A sum of squares for a Heisenberg magnet on a graph of six sites and eleven bonds

Site i has spin sᵢ and spin vector Sᵢ (ħ = 1). Enclose the lowest eigenvalue E₀ of
  (a) H = S₁·S₂ + 3S₁·S₃ + S₁·S₄ + 3S₁·S₅ + S₂·S₄ + S₂·S₆ + 3S₃·S₄ + S₃·S₅ + S₃·S₆ + 3S₄·S₅ + S₅·S₆, with all spins 1/2
  (b) H = 2S₁·S₂ + S₁·S₃ + S₁·S₄ + S₁·S₅ + 2S₂·S₄ + 3S₂·S₆ + S₃·S₄ + S₃·S₅ + 2S₃·S₆ + S₄·S₅ + 2S₅·S₆, with all spins 1/2

Bounds are rounded outwards (lower ones down, upper ones up). Percentages come from the rounded numbers as printed.

(a) The aim is to write the energy as a constant plus squares A†A, whose means cannot be negative. Write [i j] for 4Sᵢ·Sⱼ. For spins ½, [i j]² = 3 − 2[i j] and [i j][j k] + [j k][i j] = 2[i k]. H is unchanged by the site permutations (1 3 4 5)(2 6) and (1 4). Average the ground state over the group that these generate, and write ≃ between operators that then have equal means. Let K = 4H ≃ 4[1 2] + 12[1 3] + 2[1 4] + [2 6], and take
  A₁ = 5 + 4[1 2] + 6[2 3] + 4[2 4] + 6[2 5] + 2[2 6]
    A₁² = 349 + 8[1 2] − 12[2 3] + 8[2 4] − 12[2 5] + 12[2 6] + 48[1 3] + 32[1 4] + 48[1 5] + 16[1 6] + 48[3 4] + 72[3 5] + 24[3 6] + 48[4 5] + 16[4 6] + 24[5 6] ≃ 349 + 64[1 2] + 8[1 6] + 12[2 6] + 192[1 3] + 104[1 4]
Let W = A₁², and compare it with the energy term by term:
operator | coefficient in W | in 16K
[1 2] | 64 | 64
[1 3] | 192 | 192
[1 4] | 104 | 32
[2 6] | 12 | 16
[1 6] | 8 | 0
1 | 349 | 0
So 16K ≃ W − 349 − 72[1 4] + 4[2 6] − 8[1 6]. As ⟨W⟩ ≥ 0 and each bracket is −3 or 1, 4E₀ ≥ (−349 − 72 − 12 − 8)/16 = −441/16 = −27.5625.

For an upper bound, take −a + 2b − c − d, where a = (1,2)(3,4)(5,6), b = (1,3)(2,6)(4,5), c = (1,5)(2,4)(3,6), d = (1,5)(2,6)(3,4) are products of singlets (↑↓ − ↓↑)/√2. Between two of them, Sᵢ·Sⱼ is −3/4 or 3/4 times the overlap if their bonds link i to j in an odd or even number of steps, and otherwise 0. So
  ⟨a|H|a⟩ = (3/4)(−1 − 3 − 1) = −15/4
  ⟨a|b⟩ = −1/4, ⟨a|H|b⟩ = (−3/16)(−1 − 3 + 1 − 3 − 1 − 1 − 3 + 1 − 1 − 3 − 1) = 45/16
  ⟨a|c⟩ = 1/4, ⟨a|H|c⟩ = (3/16)(−1 − 3 + 1 − 3 − 1 − 1 − 3 + 1 − 1 − 3 − 1) = −45/16
  ⟨a|d⟩ = 1/2, ⟨a|H|d⟩ = (3/8)(−1 − 3 − 1 − 3 − 1) = −27/8
  ⟨b|H|b⟩ = (3/4)(−3 − 1 − 3) = −21/4
  ⟨b|c⟩ = −1/4, ⟨b|H|c⟩ = (−3/16)(−1 − 3 + 1 − 3 − 1 − 1 − 3 + 1 − 1 − 3 − 1) = 45/16
  ⟨b|d⟩ = −1/2, ⟨b|H|d⟩ = (−3/8)(−3 + 1 − 3 − 1 − 3 + 1 − 3) = 33/8
  ⟨c|H|c⟩ = (3/4)(−3 − 1 − 1) = −15/4
  ⟨c|d⟩ = 1/2, ⟨c|H|d⟩ = (3/8)(−3 − 1 − 1 − 3 − 1) = −27/8
  ⟨d|H|d⟩ = (3/4)(−3 − 1 − 3) = −21/4
and ⟨H⟩ = [−15/4 − 4·(45/16) + 2·(−45/16) + 2·(−27/8) + 4·(−21/4) − 4·(45/16) − 4·(33/8) − 15/4 + 2·(−27/8) − 21/4]/[1 − 4·(−1/4) + 2·(1/4) + 2·(1/2) + 4 − 4·(−1/4) − 4·(−1/2) + 1 + 2·(1/2) + 1] = −245/36 ≤ −6.8055.

Hence −6.8907 ≤ E₀ ≤ −6.8055, a gap of 1.3% of the trial energy's depth below the spectrum's mean (at 0). Numerically (uncertified) E₀ ≈ −6.8116, so the lower bound has 93% of the slack.

(b) Average as before. Let K = 4H ≃ 8[1 2] + 4[1 3] + 2[1 4] + 3[2 6], and take
  A₁ = 13 + 4[1 2] + 3[2 3] + 4[2 4] + 3[2 5] + 4[2 6]
    A₁² = 367 + 72[1 2] + 60[2 3] + 72[2 4] + 60[2 5] + 72[2 6] + 24[1 3] + 32[1 4] + 24[1 5] + 32[1 6] + 24[3 4] + 18[3 5] + 24[3 6] + 24[4 5] + 32[4 6] + 24[5 6] ≃ 367 + 192[1 2] + 184[1 6] + 72[2 6] + 96[1 3] + 50[1 4]
Let W = A₁²:
operator | in W | in 24K
[1 2] | 192 | 192
[1 3] | 96 | 96
[1 4] | 50 | 48
[2 6] | 72 | 72
[1 6] | 184 | 0
1 | 367 | 0
So 24K ≃ W − 367 − 2[1 4] − 184[1 6]. Thus 4E₀ ≥ (−367 − 2 − 184)/24 = −553/24 ≥ −23.0417.

For an upper bound, take the state with
  S₁ + S₄ + S₆ (spin 3/2) and S₂ + S₃ + S₅ (spin 3/2) coupled to spin 0, with scalar product −15/4
In a group of sites at its largest spin p, Sᵢ acts as sᵢ/p times the group's spin, and an inner bond gives sᵢsⱼ. This gives ⟨H⟩ = 2·(−5/12) − 5/12 + 1/4 − 5/12 + 2·(−5/12) + 3·(−5/12) − 5/12 + 1/4 + 2·(−5/12) − 5/12 + 2·(−5/12) = −23/4 = −5.75.

Hence −5.7605 ≤ E₀ ≤ −5.75, a gap of 0.18% of the trial energy's depth below the spectrum's mean (at 0). Numerically E₀ ≈ −5.7500, so the lower bound has all of the slack.